Bounds from concavity in the ionic Hubbard model on the chain at n = 2/3

Spin-½ electrons move on an infinite one-dimensional lattice with sites A and B in each cell. Each cell's bonds, with the far end's cell offset in brackets, are A–B, B–A(1). Each site has two bonds.

  H = −Σ_bonds t T_ij + Σ_sites [U d_i + ε n_i],

with T_ij = Σ_σ (c†_iσ c_jσ + h.c.), n_i = n_i↑ + n_i↓ and d_i = n_i↑ n_i↓. Here t = 1 and U = 4; ε = −3 on A; ε = 3 on B. There are n = 2/3 electrons per site, or 4/3 per cell, and e is the ground-state energy per site. Let x = 3 be the size of ε. What do energy bounds at other values of x prove about w = ⟨∂H/∂x⟩ per site, in any ground state at x = 3?

Bounds on e and w are rounded outwards (lower ones down, upper ones up). Gaps come from the printed numbers.

Here w = −0.5⟨n_i on A⟩ + 0.5⟨n_i on B⟩, averaged over equivalent terms. The ground state at x = 3 is a trial state at any other x, so e(x) ≤ e(3) + (x − 3)w. A lower bound at a larger x therefore limits w from below, and one at a smaller x from above.

Lower bounds come from Anderson's argument. In a symmetry-averaged state equivalent terms have equal means, so one cell of H − μ Σ n_i has the same mean as any cluster operator h with the same total coefficient for each type of term. That mean is at least the lowest level of h over all particle numbers. The coefficients are optimized on the sites A0 B0 A1 B1, and then on A0 B0 A1 B1 A2 B2 A3, there with T_ij and S_i·S_j allowed on further pairs (S_i the spin at i), in 1 s a point. Sites are named by position, so B1 is site B of cell 1. Upper bounds are from matrix-product states of bond dimension up to 56. The gap between the two is given relative to the energy that the upper bound gains over uncorrelated sites, filled at random so as to minimize just the on-site terms.

At x = 3, with sites numbered from 1 as listed, the coefficients on four sites, at μ = −0.265, round to
  h = −0.877 T_12 − 0.945 T_23 − 0.178 T_34 + 1.6 d_1 + 2.4 d_3 + 4.521 d_2 − 0.521 d_4 − 1.099 n_1 − 1.636 n_3 + 2.979 n_2 + 0.286 n_4.
With 0, 1, 2, … electrons the lowest levels are about 0.00, −1.88, −3.183, −3.182, −3.182, −3.07, −2.49, 1.33, 9.06. The proved minimum gives e ≥ [−3.1827 − 0.265 × 4/3]/2 ≥ −1.7681. A separate certificate, not shown, has less rounded coefficients, and its own minimum over all particle numbers gives −1.7680.

At x = 6, the coefficients on four sites, at μ = −2.49, round to
  h = −0.95 T_12 − 0.97 T_23 − 0.08 T_34 + 1.77 d_1 + 2.23 d_3 + 4.62 d_2 − 0.62 d_4 − 1.55 n_1 − 1.96 n_3 + 8.17 n_2 + 0.32 n_4.
The levels are about 0.00, −2.07, −3.715, −3.714, −3.707, −3.682, −3.45, 5.02, 17.96. The proved minimum gives e ≥ [−3.7146 − 2.49 × 4/3]/2 = −3.5173. A separate certificate with less rounded coefficients gives −3.5172.

The table's other lower bounds, including all those on 7 sites, come from separate certificates that are not shown. Unless stated otherwise, what follows uses the better lower bound in each row.
x | lower bound, 4 sites | lower bound, 7 sites | upper bound | uncorrelated sites | gap
0 | −0.9012 | −0.8500 | – | – | –
0.75 | −0.9660 | −0.9171 | – | – | –
1.5 | −1.1476 | −1.1055 | −1.0823 | −0.5000 | 4.0%
2.25 | −1.4219 | −1.3863 | – | – | –
3 | −1.7680 | −1.7388 | −1.7262 | −1.3333 | 3.2%
4.5 | −2.5978 | −2.5792 | – | – | –
6 | −3.5172 | −3.5050 | −3.5006 | −3.3333 | 2.6%
9 | −5.4455 | −5.4391 | – | – | –
12 | −7.4135 | −7.4096 | – | – | –

The chords from x = 3 are:
  to 0: w ≤ (−1.7262 + 0.8500)/3 ≤ −0.292
  to 0.75: w ≤ (−1.7262 + 0.9171)/2.25 ≤ −0.359
  to 1.5: w ≤ (−1.7262 + 1.1055)/1.5 ≤ −0.413
  to 2.25: w ≤ (−1.7262 + 1.3863)/0.75 ≤ −0.453
  to 4.5: w ≥ (−2.5792 + 1.7262)/1.5 ≥ −0.569
  to 6: w ≥ (−3.5050 + 1.7262)/3 ≥ −0.593
  to 9: w ≥ (−5.4391 + 1.7262)/6 ≥ −0.619
  to 12: w ≥ (−7.4096 + 1.7262)/9 ≥ −0.632
So −0.569 ≤ w ≤ −0.453, from x = 4.5 and 2.25. The trial state has −0.514 (uncertified). With four sites the range is −0.582 to −0.405.

At x = 1.5 the best chords go to 2.25 and 0.75: w ≥ (−1.3863 + 1.0823)/0.75 ≥ −0.406 and w ≤ (−1.0823 + 0.9171)/0.75 ≤ −0.220, against −0.325 in the trial state.
At x = 6 the best chords go to 9 and 4.5: w ≥ (−5.4391 + 3.5006)/3 ≥ −0.647 and w ≤ (−3.5006 + 2.5792)/1.5 ≤ −0.614, against −0.633 in the trial state.
Thus w falls by at least 0.208 from x = 1.5 to 6. Concavity also fills in the table: e(3.75) is at least the average of −1.7388 and −2.5792, so at least −2.1590, and at most −1.7262 + 0.75 × (−0.453) ≤ −2.0659.